A moment hierarchy for spins 1 on a 13-site fragment of the square lattice

All 13 sites have spin s = 1. H = Σ J Sᵢ·Sⱼ over 16 bonds:
J = 1 on 1–3, 2–3, 2–6, 3–4, 3–7, 4–8, 5–6, 5–10, 6–7, 6–11, 7–8, 8–9, 8–12, 9–13, 10–11, 12–13
It has 1,594,323 states and 8 site symmetries. Enclose its ground-state energy E₀.

Bounds are rounded outwards (lower ones down, upper ones up). Gaps and percentages come from the printed bounds.

Luttinger–Tisza. As a matrix, J + diag(μ) ⪰ 0 for μ = 1 on {1}, 2 on {2,4,5,9…13}, 4 on {3,6,8} and 3 on {7}. Then H + ½Σ μSᵢ² is a sum of squares, and E₀ ≥ −½Σ μ s(s+1) = −½(1×2 + 8×2×2 + 3×4×2 + 3×2) ≥ −32.000. With s² instead, unentangled states have ⟨H⟩ ≥ −16.000.

Or split H into solvable pieces and their symmetry images, and add up the minima. S(A) sums the spins on the sites A:
  S₃·S(1,2,4,7) ≥ −1×(4 + 1) = −5
  S₆·S(2,5,7,11) ≥ −1×(4 + 1) = −5; likewise S₈·S(4,7,9,12)
  S₁₀·S(5,11) ≥ −1×(2 + 1) = −3; likewise S₁₃·S(9,12)
So E₀ ≥ −5 − 2×5 − 2×3 = −21. Luttinger–Tisza's optimum would make S₃·S(1,2,4,7) ≈ −8.0, below its minimum.

From above, couple spins of sizes a and b to c (a ⊗ b → c), step by step. In a coupled state Sᵢ acts as gᵢS(A) (projection theorem), with g = 1 at first. Joining A to B adds the energy K times the product S(A)·S(B), where K = Σ J gᵢgⱼ over the bonds between them:
  Align S(1,2,4,7) to 4: g = 1/4.
  Align S(5,11) to 2: g = 1/2.
  Align S(9,12) to 2: g = 1/2.
  S(5,11) with S₁₀, 2 ⊗ 1 → 1: product (2 − 6 − 2)/2 = −3, K = 2×1×(1/2) = 1, energy −3; g scales by (6 − 3)/2 = 3/2 and −1/2.
  S(1,2,4,7) with S₃, 4 ⊗ 1 → 3: product (12 − 20 − 2)/2 = −5, K = 4×1×(1/4) = 1, energy −5; g scales by (20 − 5)/12 = 5/4 and −1/4.
  S(9,12) with S₁₃, 2 ⊗ 1 → 1: product (2 − 6 − 2)/2 = −3, K = 2×1×(1/2) = 1, energy −3; g scales by (6 − 3)/2 = 3/2 and −1/2.
  S(1,2,3,4,7) with S(9,12,13), 3 ⊗ 1 → 4: product (20 − 12 − 2)/2 = 3, K = 0, energy 0; g scales by (12 + 3)/20 = 3/4 and 1/4.
  S(1,2,3,4,7,9,12,13) with S₈, 4 ⊗ 1 → 3: product (12 − 20 − 2)/2 = −5, K = 2×1×(15/64) + 2×1×(3/16) = 27/32, energy −135/32; g scales by (20 − 5)/12 = 5/4 and −1/4.
  S(1,2,3,4,7,8,9,12,13) with S(5,10,11), 3 ⊗ 1 → 4: product (20 − 12 − 2)/2 = 3, K = 0, energy 0; g scales by (12 + 3)/20 = 3/4 and 1/4.
  S(1…5,7…13) with S₆, 4 ⊗ 1 → 3: product (12 − 20 − 2)/2 = −5, K = 2×1×(225/1024) + 2×1×(3/16) = 417/512, energy −2085/512.
So E₀ ≤ −2×3 − 5 − 135/32 − 2085/512 = −9877/512, with S = 3.

Matrix-product states of spin 3 keeping 10, 30 and 100 multiplets (0.8 s) certify E₀ ≤ −20.340, −20.342 and −20.342. From below, minimize ⟨H⟩ over moments that obey ⟨O†O⟩ ≥ 0 for O in a growing span of operators, and two commutator conditions that any ground state meets. Quadratics are Sᵢ·Sⱼ, Sᵢ×Sⱼ and the symmetric traceless tensors SᵢᵃSⱼᵇ (also with i = j). Gaps are relative to the best trial energy, −20.342:
  the identity and the 13 spins, which is Luttinger–Tisza with the best μ (32 moments, <0.1 s): E₀ ≥ −32.000, gap 57%
  + quadratics on the 16 bonds (208 moments, <0.1 s): E₀ ≥ −21.221, gap 4.3%
  + quadratics on 37 pairs within distance 2 (552 moments, 0.3 s): E₀ ≥ −20.526, gap 0.90%
  + quadratics on all 78 pairs (941 moments, 1 s): E₀ ≥ −20.420, gap 0.38%
  + ⟨[H, Sᵢ·Sⱼ×Sₖ]⟩ = 0 (941 moments, 1 s): E₀ ≥ −20.410, gap 0.33%
  + ⟨[O†, [H, O]]⟩ ≥ 0 (941 moments, 3 s): E₀ ≥ −20.400, gap 0.29%
  + Sᵢ(Sⱼ·Sₖ) and Sᵢ·Sⱼ×Sₖ on connected sites (2313 moments, 9 s): E₀ ≥ −20.354, gap 0.059%
So −1.5657 ≤ E₀/13 ≤ −1.5647. Entanglement gains at least −16 + 20.342 = 4.342, and the enclosure's width, 0.012, is 0.28% of that.

The quadratics gain 11.58 in reaching −20.420. That bound falls to −21.262 (7% of the gain lost) without Sᵢ·Sⱼ, falls to −24.580 (36% of the gain lost) without Sᵢ×Sⱼ and barely changes without the tensors.

Uncertified mean ⟨Sᵢ·Sⱼ⟩ in the last relaxation (trial state in brackets), for 24 of the 78 pairs:
  distance 1: −1.281 (−1.282) on 1–3, −1.217 (−1.216) on 2 pairs like 2–3, −1.222 (−1.222) on 2 pairs like 2–6, −1.177 (−1.176) on 3–7, −1.219 (−1.218) on 4 pairs like 5–6, −1.471 (−1.470) on 4 pairs like 5–10, −1.129 (−1.127) on 2 pairs like 6–7
  distance 2: 0.948 (0.948) on 2 pairs like 1–2
  distance 3: −0.779 (−0.781) on 2 pairs like 1–6
  distance 4: 0.734 (0.736) on 4 pairs like 1–5
The pieces' gap of 3.2% arises as the trial state's unrounded correlations give S₃·S(1,2,4,7) ≈ −4.89 against −5, S₆·S(2,5,7,11) ≈ −4.79 against −5 and S₁₀·S(5,11) ≈ −2.94 against −3.

With ⟨H⟩ at most the trial energy, quadratics and commutators certify that in any ground state ⟨Sᵢ·Sⱼ⟩, averaged over the 2 pairs like 6–7, is in [−1.186, −1.068], below the unentangled limit −1. Likewise 11.3 ≤ S(S+1) ≤ 12.7, so the total spin is 3. As no loop is frustrated, Lieb–Mattis agrees.